Freezing one spin at a time: a lower bound for a C₁₄H₁₄ dianion with one hexagon in the Hubbard model

The neutral parent is C₁₄H₁₄, with the SMILES [CH2]C([CH2])=Cc1ccccc1C=CC=C. Its 14 carbons, numbered in that order, have one π orbital each, and the 14 bonds are 1–2–3, 4–5–…–14, 2–4 and 5–10. The Hamiltonian is H = −t Σ hᵢⱼ + U Σ nᵢ↑nᵢ↓, where hᵢⱼ = Σσ (c†ᵢσ cⱼσ + h.c.) hops along a bond. Here t = 1 and U = 4, so energies are in units of t.

We bound E₀, the lowest energy of this finite lattice model with 16 π electrons, from below using only 14×14 matrices.

Bounds are rounded outwards (lower ones down, upper ones up), unless marked “about”. Gaps and percentages come from the printed numbers.

The Hückel levels are ±2.280, ±1.786, ±1.638, ±1.198, ±1.099, ±0.534 and 0 (twice), so 16 free electrons close a shell below a gap of 0.534. Minimizing the one-body part and the interaction separately gives about −9.07. From above, the best determinant found, with Sᶻ = 1, gives −0.138 and a matrix-product state of bond dimension 200 gives E₀ ≤ −1.994, a correlation energy of 1.856.

Every multiplet has a state with eight electrons of each spin. Write H = H↑ + H↓, where H↑ has the up spins' one-body terms and half of the interaction. The down electrons don't move in H↑ (a Falicov–Kimball model), so its minimum is found by freezing them on eight atoms, raising those by 2, and filling the lowest eight levels. H↓ has the same minimum. There are 3,003 patterns, in 2,211 symmetry classes, and all were bounded in interval arithmetic in 0.2 s. These are the lowest eight and the highest two. A bond is cut if just one of its ends holds a frozen electron.

frozen on | equivalent patterns | bonds cut | moving electrons there | energy ≥
{2, 5, 7, 8, 9, 10, 11, 13} | 1 | 9 | 2.77 | −1.9280
{2, 5, 6, 7, 9, 10, 11, 13} | 1 | 9 | 2.78 | −1.9065
{2, 5, 7, 9, 10, 11, 12, 13} | 1 | 9 | 2.78 | −1.8935
{2, 5, 6, 7, 8, 9, 11, 13} | 1 | 10 | 2.81 | −1.8690
{2, 5, 7, 8, 9, 11, 12, 13} | 1 | 10 | 2.80 | −1.8591
{2, 5, 6, 7, 8, 10, 11, 13} | 1 | 9 | 2.79 | −1.8434
{2, 5, 6, 7, 9, 11, 12, 13} | 1 | 10 | 2.81 | −1.8355
{2, 5, 6, 8, 9, 10, 11, 13} | 1 | 9 | 2.81 | −1.8165
{1, 3, 8, 9, 11, 12, 13, 14} | 1 | 5 | 2.92 | −0.4945
{1, 3, 7, 8, 11, 12, 13, 14} | 1 | 5 | 3.09 | −0.4893

With {2, 5, 7, 8, 9, 10, 11, 13} frozen, the filled levels are −1.231, −0.936, −0.796, −0.219, −0.153, 0, 0.417 and 0.990, and the next is 2.137. Before rounding, the filled levels add up to the table's first energy, so E₀ ≥ 2×(−1.9280) = −3.8560. That closes 74% of the distance from −9.07 to the upper bound and leaves 100% of the correlation energy.

Nothing yet makes the frozen and the moving electrons share one density, as the two spins do at Sᶻ = 0 in any multiplet. Adding Σ wᵢ(nᵢ↑ − nᵢ↓) to H↑ and subtracting it from H↓ leaves H unchanged, and keeps the halves mirror images. A moving electron now pays wᵢ and a frozen one −wᵢ. The table gives mean densities per spin and atom for the pattern above, each rounded on its own, and tuned values of w, with w₁ = 0.

equivalent atoms | frozen | moving | trial state | w
1, 3 | 0 | 0.91 | 0.53 | 0
2 | 1 | 0.25 | 0.55 | −0.22
4 | 0 | 0.86 | 0.62 | −0.06
5 | 1 | 0.31 | 0.57 | −0.19
6 | 0 | 0.83 | 0.58 | −0.14
7 | 1 | 0.34 | 0.56 | −0.16
8 | 1 | 0.52 | 0.56 | −0.17
9 | 1 | 0.38 | 0.57 | −0.15
10 | 1 | 0.53 | 0.58 | −0.19
11 | 1 | 0.25 | 0.60 | −0.12
12 | 0 | 0.83 | 0.60 | −0.13
13 | 1 | 0.20 | 0.57 | −0.16
14 | 0 | 0.89 | 0.56 | −0.06

lowest patterns now | bonds cut | filled levels' sum ≥ | Σw over the pattern | energy ≥
{1, 2, 3, 4, 5, 7, 10, 13} | 7 | −2.3897 | −0.98 | −1.4097
{1, 4, 7, 10, 11, 12, 13, 14} | 7 | −2.2891 | −0.88 | −1.4091
{2, 4, 5, 7, 9, 11, 13, 14} | 11 | −2.5245 | −1.12 | −1.4045
{1, 4, 5, 6, 7, 8, 10, 13} | 7 | −2.4741 | −1.07 | −1.4041
{1, 2, 3, 5, 8, 11, 13, 14} | 9 | −2.3231 | −0.92 | −1.4031
{2, 5, 6, 7, 9, 10, 12, 14} | 10 | −2.6428 | −1.24 | −1.4028

So E₀ ≥ 2×(−1.4097) = −2.8194, and the gap shrinks by 56%, to 44% of the correlation energy. For other U and electron numbers N the same steps give:

U | N | a lowest pattern at w = 0 | bonds cut | E₀ ≥ | with tuned w | E₀ ≤ (determinant)
−4 | 16 | {1, 3, 4, 6, 8, 10, 12, 14} | 14 | −41.272 | −40.761 | −38.500
0.5 | 16 | {2, 5, 7, 8, 9, 10, 11, 13} | 9 | −15.090 | −14.801 | −14.717
2 | 16 | {2, 5, 7, 8, 9, 10, 11, 13} | 9 | −9.820 | −8.949 | −7.792
8 | 16 | {2, 5, 7, 8, 9, 10, 11, 13} | 9 | 6.244 | 7.209 | 10.513
16 | 16 | {2, 5, 7, 8, 9, 10, 11, 13} | 9 | 23.860 | 24.364 | 27.626
4 | 14 | {1, 3, 5, 7, 9, 11, 13} | 13 | −8.986 | −8.986 | −6.500
4 | 18 | {2, 5, 6, 7, 8, 9, 10, 12, 13} | 7 | 2.784 | 4.191 | 6.680